The Ising ferromagnet in a field on the body-centred cubic lattice with second neighbours, from its Lee–Yang zeros

The infinite body-centred cubic lattice with second neighbours has a site at each integer (r₁,r₂,r₃). Bonds join sites that differ by (1,0,0), (0,1,0), (0,0,1), (1,1,0), (1,0,1), (0,1,1) or (1,1,1). Relative to all spins up, each bond of unlike spins has weight u = e^(−2βJ) = 5/6, and each down spin z = e^(−2βh) = 1/4. Bound p = lim (ln Z)/N per site.

Bounds, including that on the zeros' angle, are rounded outwards (lower ones down, upper ones up). Gaps come from the printed numbers.

By Lee and Yang all zeros lie at z = e^(iθ), so p is the mean of g(x) = ½ ln(9/16 + (1/4)x) over x = 2 − 2cos θ in [0, 4], and g's derivatives alternate in sign. The cluster expansion p = Σ bₖzᵏ gives cₖ = ⟨cos kθ⟩ = −k bₖ, and then ⟨x⟩ = 2 − 2c₁, ⟨x²⟩ = 6 − 8c₁ + 2c₂, and so on.

A cell has one site of coordination 14, seven bonds, twelve triangles and 63 four-rings. Expanding the density of down spins on Weitz's tree of self-avoiding walks gives:
b₁ = u¹⁴, so c₁ ≈ −0.07789
b₂ = 7u²⁶ − (15/2)u²⁸, so c₂ ≈ −0.03130
b₃ = 12u³⁶ + 55u³⁸ − 160u⁴⁰ + (280/3)u⁴², so c₃ ≈ −0.01816
b₄ = 6u⁴⁴ + 42u⁴⁶ + 195u⁴⁸ + 155u⁵⁰ − (5025/2)u⁵² + 3555u⁵⁴ − (5763/4)u⁵⁶, so c₄ ≈ −0.01227
b₅ = 12u⁵² + 54u⁵⁴ + 260u⁵⁶ + 726u⁵⁸ + 1284u⁶⁰ − 5590u⁶² − 27708u⁶⁴ + 86454u⁶⁶ − 80588u⁶⁸ + (125481/5)u⁷⁰, so c₅ ≈ −0.009003

For k = 0, 1, …, the moments mₖ = ⟨xᵏ⟩ begin 1, then about 2.15577, 6.56049, 21.9973, 77.2364, 278.607. The means of (4 − x)xᵏ begin about 1.84423, 2.06260, 4.24466, 10.7528, 30.3387. These means, and the rules and series below, use the unrounded cₖ.

A Gauss, Radau or Lobatto rule replaces the spectrum by a few weighted nodes with the same moments up to order K, fixing none, one or both ends of x's range as nodes. The others are the roots of a polynomial that is orthogonal under the weight which vanishes at those ends. The rule integrates a Hermite interpolant of g, whose remainder has one sign, so rules with a node at 0 give lower bounds and the others upper bounds.
K = 1: Lobatto gives 0.4611 g(0) + 0.5389 g(4) ≈ −0.133 + 0.120, so p ≥ −0.013.
   Gauss gives g(2.156), so p ≤ 0.049.
K = 2: Radau gives 0.2916 g(0) + 0.7084 g(3.043) ≈ −0.084 + 0.099, so p ≥ 0.015.
   Radau gives 0.6400 g(1.118) + 0.3600 g(4) ≈ −0.0550 + 0.0803, so p ≤ 0.026.
K = 3: Lobatto gives 0.2105 g(0) + 0.5161 g(2.058) + 0.2734 g(4) ≈ −0.0606 + 0.0191 + 0.0610, so p ≥ 0.0195.
   Gauss, from the roots of x² − 4.1055x + 2.2901, gives 0.4629 g(0.6658) + 0.5371 g(3.440) ≈ −0.07317 + 0.09464, so p ≤ 0.0215.

Gaps are relative to the last row's midpoint, p ≈ 0.0206.
K | p ≥ | p ≤ | gap/p
4 | 0.02036 | 0.02075 | 1.9%
5 | 0.020519 | 0.020597 | 0.38%
These rules and 5 exact moments took 2 s. Up to K = 1 the lower rules don't beat the trivial p ≥ 0. The cluster expansion begins with about 0.019472 + 0.00097819 + 9.4594×10⁻⁵ + 1.1985×10⁻⁵ ≈ 0.02056. Over a range of z, until the bounds grow wide, K = 5 gives:
z | p ≥ | p ≤
1/10 | 0.007951 | 0.007952
1/4 | 0.020519 | 0.020597
1/2 | 0.0414 | 0.0462

The magnetization is M = ⟨(15/16)/(9/16 + (1/4)x)⟩. That function's derivatives have the opposite signs, so the K = 5 rules swap sides and give 0.95600 ≤ M ≤ 0.95693. The lowest node of the upper rule for p, x = 0.308, proves that zeros come within 0.563 radians of z = 1.